Free energy of a spin-1/2 Heisenberg cluster on a 3×4 patch of the triangular lattice

Quantum spins a, b, c, d, e, f, g, h, i, j, k, l of size 1/2 have H = ΣJ S·S′ = −(a·b + a·e + b·c + c·d + c·h + d·h + e·i + e·j + f·g + h·l + i·j + j·k + k·l) + a·f + b·f + b·g + c·g + e·f + f·j + f·k + g·h + g·k + g·l. With ħ and Boltzmann's constant 1, bound F = −T ln Z at T = 1.

Bounds are rounded outwards (lower ones down, upper ones up), and the gaps between them come from the printed numbers.

There are 2¹² = 4096 states. With X = S(S + 1) = 3/4, the means mₙ of Hⁿ over them are m₁ = 0, m₂ = ΣJ²XX′/3 = (13×(3/4)² + 10×(3/4)²)/3 = 69/16 and, with twelve triangles, m₃ = (2/3)ΣΠ(JX) − ΣJ³XX′/6 = (2/3)(−12×27/64) − (−27/16)/6 = −99/32. Exact integer traces give the next ones as 13401/256, −27225/256, 4206525/4096, −29126181/8192.

Adding angular momenta, −b·(a + c) ≥ −1/2, −e·(a + j) ≥ −1/2, f·(a + b + e + j + k) ≥ −7/4, g·(b + c + h + k + l) ≥ −7/4, −d·(c + h) ≥ −1/2, −h·(c + l) ≥ −1/2, −i·(e + j) ≥ −1/2, −f·g ≥ −1/4 and −k·(j + l) ≥ −1/2, so H ≥ −27/4. Likewise −b·(a + c) ≤ 1, −e·(a + i + j) ≤ 5/4, f·(a + b + e + j + k) ≤ 5/4, g·(b + c + h + k + l) ≤ 5/4, −(c·d + c·h + d·h) ≤ 3/4, −f·g ≤ 3/4, −l·(h + k) ≤ 1 and −j·(i + k) ≤ 1, so H ≤ 33/4.

Z/4096 is the mean over the spectrum of φ(x) = exp(−x), whose derivatives alternate in sign. A Gauss, Radau or Lobatto rule replaces the spectrum by a few weighted nodes with the same first K moments. It fixes none, one or both of those two ends as nodes, and the others are the roots of an orthogonal polynomial. By Hermite's remainder it overestimates Z if it has a node at −27/4, and otherwise underestimates it.
K = 2: Radau gives (23/266) φ(−27/4) + (243/266) φ(23/36) ≈ 73.85 + 0.48, so F ≥ −12.627.
   Radau gives (363/386) φ(−23/44) + (23/386) φ(33/4) ≈ 1.5861 + 2×10⁻⁵, so F ≤ −8.779.
K = 3: Lobatto gives 0.05621 φ(−27/4) + 0.9185 φ(51/274) + 0.02527 φ(33/4) ≈ 48.01 + 0.76 + 7×10⁻⁶, so F ≥ −12.205.
   Gauss, from the roots of 368x² + 264x − 1587, gives 0.4149 φ(−2.466) + 0.5851 φ(1.749) ≈ 4.886 + 0.102, so F ≤ −9.924.
K = 4: Radau, from the roots of 35728x² − 22800x − 123135, gives 0.0186552 φ(−27/4) + 0.54036 φ(−1.5646) + 0.4410 φ(2.203) ≈ 15.933 + 2.583 + 0.049, so F ≥ −11.240.
   Radau, from the roots of 68368x² + 108240x − 263895, gives 0.32271 φ(−2.9097) + 0.6714 φ(1.327) + 0.005858 φ(33/4) ≈ 5.922 + 0.178 + 2×10⁻⁶, so F ≤ −10.126.
K = 5: Lobatto, from the roots of 5654672x² + 670472x − 20285043, gives 0.013868 φ(−27/4) + 0.45693 φ(−1.9542) + 0.5268 φ(1.836) + 0.002356 φ(33/4) ≈ 11.84 + 3.23 + 0.08 + 6×10⁻⁷, so F ≥ −11.036.
   Gauss, from the roots of x³ + 1.75868x² − 10.8769x − 4.49055, gives 0.125226 φ(−4.12937) + 0.6020 φ(−0.3934) + 0.2728 φ(2.764) ≈ 7.7814 + 0.8922 + 0.0172, so F ≤ −10.480.
K = 6: Radau, from the roots of x³ − 0.3138x² − 9.554x + 2.652, gives 0.007047 φ(−27/4) + 0.2261 φ(−3.074) + 0.5799 φ(0.2773) + 0.1870 φ(3.111) ≈ 6.02 + 4.89 + 0.44 + 0.01, so F ≥ −10.748.
   Radau, from the roots of x³ + 2.829457x² − 9.181673x − 8.623668, gives 0.09294668 φ(−4.455735) + 0.55519 φ(−0.79826) + 0.3511 φ(2.425) + 0.0007236 φ(33/4) ≈ 8.005 + 1.233 + 0.031 + 2×10⁻⁷, so F ≤ −10.544.

Twenty traces took 23 s. Gaps are relative to −T ln 4096 − F, which is 2.34 at the last row's midpoint, and some odd K are skipped.
K | F ≥ | F ≤ | gap
6 | −10.748 | −10.544 | 8.7%
7 | −10.706 | −10.628 | 3.3%
8 | −10.665 | −10.640 | 1.1%
9 | −10.6595 | −10.6523 | 0.31%
10 | −10.6556 | −10.6536 | 0.085%
12 | −10.65482 | −10.65471 | 0.0047%
14 | −10.6547743 | −10.6547699 | 0.00019%
15 | −10.65477314 | −10.65477231 | 3.5×10⁻⁵%
For the lower bound at K = 6, the bond-by-bond floor −43/4 gives −11.371, and the floor −6.59 from a certified diagonalization gives −10.735.

The susceptibility has χT = tr M²e^(−H/T)/Z, with M = ΣSᶻ. The same rules bound that trace, on the spectrum weighted by M², and it is divided by the opposite bound on Z. The mean of M² over all states is ΣX/3 = 3, that of M²H is (2/9)ΣJXX′ = −3/8, and higher powers of H give 95/8, −2025/128, 38929/256, −989503/2048. With K = 12:
T | F ≥ | F ≤ | χT ≥ | χT ≤
4 | −33.840 | −33.839 | 3.067 | 3.068
2 | −17.810 | −17.809 | 3.133 | 3.134
1 | −10.655 | −10.654 | 3.548 | 3.550
1/2 | −8.06 | −8.03 | 4.75 | 5.00
1/4 | −7.27 | −7.10 | 3.76 | 10.12